The 5gσ level of Li²⁺ beside an antiproton at R = 12 bohr

An electron in ℝ³ has H = −½Δ − 3/r_A + 1/r_B in atomic units, with A and B fixed 12 apart. In ξ = (r_A+r_B)/12 and η = (r_B−r_A)/12, 5gσ has axial angular momentum m = 0, no node in ξ and 4 nodes in η. We enclose the 5gσ eigenvalue E.

Bounds are rounded outwards (lower ones down, upper ones up). Gaps and percentages come from the printed numbers, unless stated otherwise.

At R = 0 the level is the 5g state of charge 2, at −2/25. At large R, 5gσ becomes A's n = 5 parabolic state with n₁ = 0, n₂ = 4, at −9/50.

With E = −(1/72)p², 2r_Ar_B(H−E) splits into
X = −∂(ξ²−1)∂ + p²(ξ²−1) − 24ξ on ξ > 1 and Y = −∂(1−η²)∂ + p²(1−η²) − 48η on |η| < 1.
Let α be X's lowest eigenvalue, and β Y's fifth. Both grow with p, and they cancel at the p of 5gσ. So any p and λ with α ≥ λ ≥ −β prove E ≥ −(1/72)p², and the reverse inequalities prove the reverse.

For a lower bound take p = 2.2 and λ = −30, and put ν = 24/2p = 60/11 and x = 4.4(ξ−1). Expand in Laguerre functions, f = e^(−x/2) Σ cₖLₖ(x). X is the diagonal 8.8(k+1/2) − ν(ν−1) − 24, plus D†D with D = x d/dx + x/2 − 49/11. D†D is a sum of squares that link neighbouring k. Dropping the squares that reach k ≥ 4 can only lower X + 30. It leaves a diagonal tail ≥ 21.3 and this form, exact in the proof and rounded here:
−13.90c₀² − 5.098c₁² + 3.702c₂² + 12.50c₃² + (4.455c₀ + c₁)² + (3.455c₁ + 2c₂)² + (2.455c₂ + 3c₃)².
Gaussian elimination, here and below on the exact form, gives the pivots 5.95 (c₀), 4.50 (c₁), 3.12 (c₂), 4.10 (c₃). Each negative one counts an eigenvalue under λ, and with no negative pivot, α ≥ −30.

On series Σ (2l+1)uₗPₗ(η) of Legendre polynomials, Y − 30 has the form Σ [(2l+1)(l²+l−78)uₗ² + 48(l+1)(uₗ−uₗ₊₁)² + 4.84(l+1)(l+2)(uₗ−uₗ₊₂)²/(2l+3)]. Dropping the squares that reach l ≥ 10 leaves a tail ≥ 32 and this symmetric 10×10 band matrix:
l | diagonal | to l+1 | to l+2 | pivot
0 | −26.77 | −48 | −3.227 | −26.8
1 | −78.19 | −96 | −5.808 | 7.86
2 | −108.5 | −144 | −8.297 | −1143
3 | −109.4 | −192 | −10.76 | −74.9
4 | −68.50 | −240 | −13.2 | 416
5 | 26.39 | −288 | −15.64 | −80.8
6 | 187.3 | −336 | −18.07 | 1262
7 | 426.1 | −384 | −20.50 | 367
8 | 732.1 | −432 | – | 322
9 | 680.5 | – | – | 40.6
With 4 negative pivots, β ≥ 30 and E ≥ −(1/72)(2.2)² ≥ −0.0673.

For an upper bound keep every square, but set the coefficients with k ≥ 4 or l ≥ 10 to zero, which can only raise α and β. At p = 2.13, λ = −31.2 and ν = 400/71, X + 31.2 gives
−14.65c₀² − 6.126c₁² + 2.394c₂² + 10.91c₃² + (4.634c₀ + c₁)² + (3.634c₁ + 2c₂)² + (2.634c₂ + 3c₃)² + (1.634c₃)²,
which is about −1.0 at (c₀, c₁, c₂, c₃) = (−5, 7, −5, 2), so α < −31.2. Y − 31.2 gives Σ [(2l+1)(l²+l−79.2)uₗ² + 48(l+1)(uₗ−uₗ₊₁)² + 4.5369(l+1)(l+2)(uₗ−uₗ₊₂)²/(2l+3)]:
l | diagonal | to l+1 | to l+2 | pivot
0 | −28.18 | −48 | −3.025 | −28.2
1 | −82.16 | −96 | −5.444 | −0.382
2 | −115.2 | −144 | −7.778 | 21476
3 | −118.9 | −192 | −10.08 | −103
4 | −80.65 | −240 | −12.37 | 276
5 | 11.54 | −288 | −14.66 | −165
6 | 169.7 | −336 | −16.94 | 708
7 | 405.9 | −384 | −19.22 | 272
8 | 732.0 | −432 | – | 168
9 | 1160 | – | – | −98.4
With 5 negative pivots, β < 31.2 and E < −0.0630.

Keeping N Laguerre and L Legendre terms, and tuning p, gives these bounds on E. The spreads are the distances between the two bounds on α, and on β, at the true p.
N | L | α spread | β spread | lower | upper | gap/(−E) | time
0 | 0 | – | – | −9.30 | none | – | 6 ms
2 | 6 | 9 | 37 | −0.388 | −0.023 | 571% | 8 ms
3 | 8 | 2 | 11 | −0.101 | −0.053 | 75% | 9 ms
4 | 10 | 0.08 | 1 | −0.0665 | −0.0633 | 5.0% | 9 ms
4 | 12 | 0.08 | 0.01 | −0.06404 | −0.06381 | 0.36% | 10 ms
5 | 14 | 0.0003 | 3×10⁻⁵ | −0.06389645 | −0.06389554 | 0.0014% | 10 ms
6 | 14 | 5×10⁻⁷ | 3×10⁻⁵ | −0.063896008 | −0.063895926 | 0.00013% | 10 ms
6 | 16 | 5×10⁻⁷ | 3×10⁻⁸ | −0.0638959340 | −0.0638959327 | 2.0×10⁻⁶% | 10 ms
The first row, with no squares, solves 2p + 12/p − 144/p² = 52. With long cuts but one whole group of squares omitted, the bound is −0.814 without 48(1−η) (1174% too low), −0.106 without D†D (66% too low) and −0.0751 without p²(1−η²) (18% too low).

Uncertified, the eigenfunctions of X and Y for 5gσ have ⟨ξ⟩ = 2.326, ⟨ξ²⟩ = 5.904, ⟨η⟩ = 0.026 and ⟨η²⟩ = 0.313. So ⟨1/r_A⟩ = (1/6)(2.326 + 0.026)/(5.904 − 0.313) = 0.0701, ⟨1/r_B⟩ = (1/6)(2.326 − 0.026)/(5.904 − 0.313) = 0.0686. Their unrounded values give ⟨−½Δ⟩ = 0.0779 and, by the virial theorem, dE/dR = −0.0012.

Stretching the pair in 5gσ, cuts that reach a gap of 0.01% before rounding give:
R | p | N | L | E
6 | 1.1 | 5 | 11 | [−0.069438, −0.069435]
12 | 2.1 | 5 | 13 | [−0.063899, −0.063895]
20 | 4.4 | 4 | 16 | [−0.095376, −0.095373]
30 | 7.7 | 3 | 19 | [−0.13140, −0.13139]
50 | 14 | 2 | 24 | [−0.15511, −0.15509]
100 | 29 | 2 | 32 | [−0.16891, −0.16888]